Is there a gap in a qubit chain with the moves 001 ↔ 100 and 011 ↔ 101?

Each site of an infinite chain has the states |0⟩, |1⟩, and H = Σhᵢ, where hᵢ acts on 3 consecutive sites as P₁ + 2P₂ + 2P₃, with orthogonal projectors on
P₁: |001⟩ − 3|100⟩
P₂: |011⟩ − 3|101⟩
P₃: |010⟩
Bound Δ, the infimum of the positive spectrum over all finite defects and domain walls between zero-energy states.

All bounds are rounded outwards (lower ones down, upper ones up). The percentage width comes from the printed bounds, as does the percentage after “at least”, which is rounded down.

The moves conserve the count N(1). Up to period 3, the repeating patterns on which no term acts are 0 and 1.

Upper bounds. H maps a finite defect in such patterns only to other shapes and positions of it, and any positive level among these is at least Δ (z is the Bloch phase per step, tried at ±1). A search of hundreds of defects for low levels gave these examples:
- …000 1 000… only hops, in steps of 2. On it 10H = 30 − 3z − 3z⁻¹. At z = 1 this is 12/5.
- …111 0 111… only hops, in steps of 1. On it 5H = 10 − 3z − 3z⁻¹. At z = 1 this is 4/5.
- …000 111… reaches more than 1000 shapes. Keeping 3, 10, 40, 200, 1000 of them, always adding the narrowest neighbour (widths up to 3, 5, 7, 9, 11), and minimizing ⟨H²⟩/⟨H⟩, which ignores zero modes, gives Δ ≤ 0.261, 0.1773, 0.17200, 0.171921, 0.171921.

On 4 sites, h₁+h₂ splits the strings on which it acts into connected classes:
0001 0100: [[1,−3], [−3,29]]/10, characteristic polynomial 5x² − 15x + 1, eigenvalues (15 − √205)/10, (15 + √205)/10
0010 1000: [[21,−3], [−3,9]]/10, characteristic polynomial 5x² − 15x + 9, eigenvalues (15 − 3√5)/10, (15 + 3√5)/10
0011 0101 1001 1100: [[3,−6,−3,0], [−6,38,0,0], [−3,0,10,−3], [0,0,−3,9]]/10, characteristic polynomial 500x⁴ − 3000x³ + 4645x² − 2190x + 162, eigenvalues 0.0903, 0.707, 1.30, 3.90
0110 1010: [[1,−3], [−3,19]]/5, characteristic polynomial 5x² − 20x + 2, eigenvalues (10 − 3√10)/5, (10 + 3√10)/5
0111 1011 1101: [[1,−3,0], [−3,10,−3], [0,−3,9]]/5, eigenvalues 0, 7/5, 13/5

On 5 sites, h₁+h₂+h₃ has these lowest classes:
00001 00100 10000: [[1,−3,0], [−3,30,−3], [0,−3,9]]/10, characteristic polynomial 100x³ − 400x² + 291x − 18, eigenvalues 0.0681, 0.860, 3.07
00011 00101 01001 01100 10001 10100: [[3,−6,−3,0,0,0], [−6,39,0,0,−3,0], [−3,0,30,−3,0,0], [0,0,−3,11,0,−6], [0,−3,0,0,10,−3], [0,0,0,−6,−3,47]]/10, eigenvalues 0.167, 0.913, 1.00, 3.07, …
00110 01010 10010 11000: [[3,−6,−3,0], [−6,58,0,0], [−3,0,30,−3], [0,0,−3,9]]/10, characteristic polynomial 500x⁴ − 5000x³ + 13845x² − 10350x + 1566, eigenvalues 0.202, 0.861, 3.07, 5.87
00111 01011 01101 10011 10101 11001 11100: [[3,−6,0,−3,0,0,0], [−6,40,−6,0,0,0,0], [0,−6,20,0,−6,0,0], [−3,0,0,12,−6,−3,0], [0,0,−6,−6,56,0,0], [0,0,0,−3,0,10,−3], [0,0,0,0,0,−3,9]]/10, eigenvalues 0.102, 0.591, 1.05, 1.47, …
01110 10110 11010: [[1,−3,0], [−3,10,−3], [0,−3,19]]/5, characteristic polynomial (x − 2)(25x² − 100x + 1), eigenvalues (10 − 3√11)/5, 2, (10 + 3√11)/5
01111 10111 11011 11101: [[1,−3,0,0], [−3,10,−3,0], [0,−3,10,−3], [0,0,−3,9]]/5, characteristic polynomial x(x − 2)(25x² − 100x + 82), eigenvalues 0, (10 − 3√2)/5, 2, (10 + 3√2)/5

Lower bounds. Let εₘ be the least nonzero level of m consecutive terms with open ends. Terms more than 2 apart commute, so their products are ≥ 0, and ‖h‖ ≤ 2. Squaring the block and adding its translates, as Knabe did, then gives Δ ≥ (mεₘ − 2² × 2)/(m − 2), which no length below makes positive. More flexibly, a semidefinite program makes Σᵢⱼhᵢhⱼ/(m − |i − j|) − γΣhᵢ/m + Y⊗1 − 1⊗Y ≥ 0 on the block, where Y acts on the excited states of m − 1 terms, within each class of strings that they connect. Over all translates Y cancels and only distant products are missing, so H² ≥ γH and Δ ≥ γ.
m | largest matrix | εₘ ≥ | in the class of | unknowns in Y | γ | seconds
3 | 7 | 0.0100 | 01110 | 22 | 0.140 | 0.06
4 | 13 | 0.00108 | 011110 | 80 | 0.1702 | 0.09
5 | 24 | 0.000120 | 0111110 | 283 | 0.17146 | 0.2
6 | 46 | 0.00001 | 01111110 | 1015 | 0.171873 | 0.8
7 | 86 | 0.000001 | 011111110 | 3714 | 0.17181 | 13
8 | 166 | 0.0000001 | 0111111110 | – | not run | 0.2
9 | 314 | 0.00000001 | 01111111110 | – | not run | 0.3

What mattered at m = 6. Each version of that inequality is limited by a worst block state (uncertified), whose products at distance 0, 1, … add up to about the best γ, in units of its energy. With Y = 0 it has ≈0, <1, 1, 6, 49, 44% of its energy on successive terms, whereas Y forces equal shares.
version | % of its energy in the leading parts of h | products by distance | γ
Y = 0 | P₂: 56, P₃: 44 | 2.000, −2.400, ≈0, ≈0, ≈0, ≈0 | none
no products beyond distance 2 | P₃: 43, P₂: 30, P₁: 27 | 1.733, −1.514, −0.073 | 0.146
full | P₃: 42, P₂: 30, P₁: 28 | 1.720, −1.494, −0.074, 0.020, 0.001, 0.0002 | 0.171873

So 0.171873 ≤ Δ ≤ 0.171921, a width of 0.028% of the upper bound. The level ε₉ ≤ 0.00000002, with ≈0, ≈0, ≈0, ≈0, <1, 1, 6, 49, 44% of its energy on successive terms, lies at least 99% below Δ: the ends put it inside the bulk gap.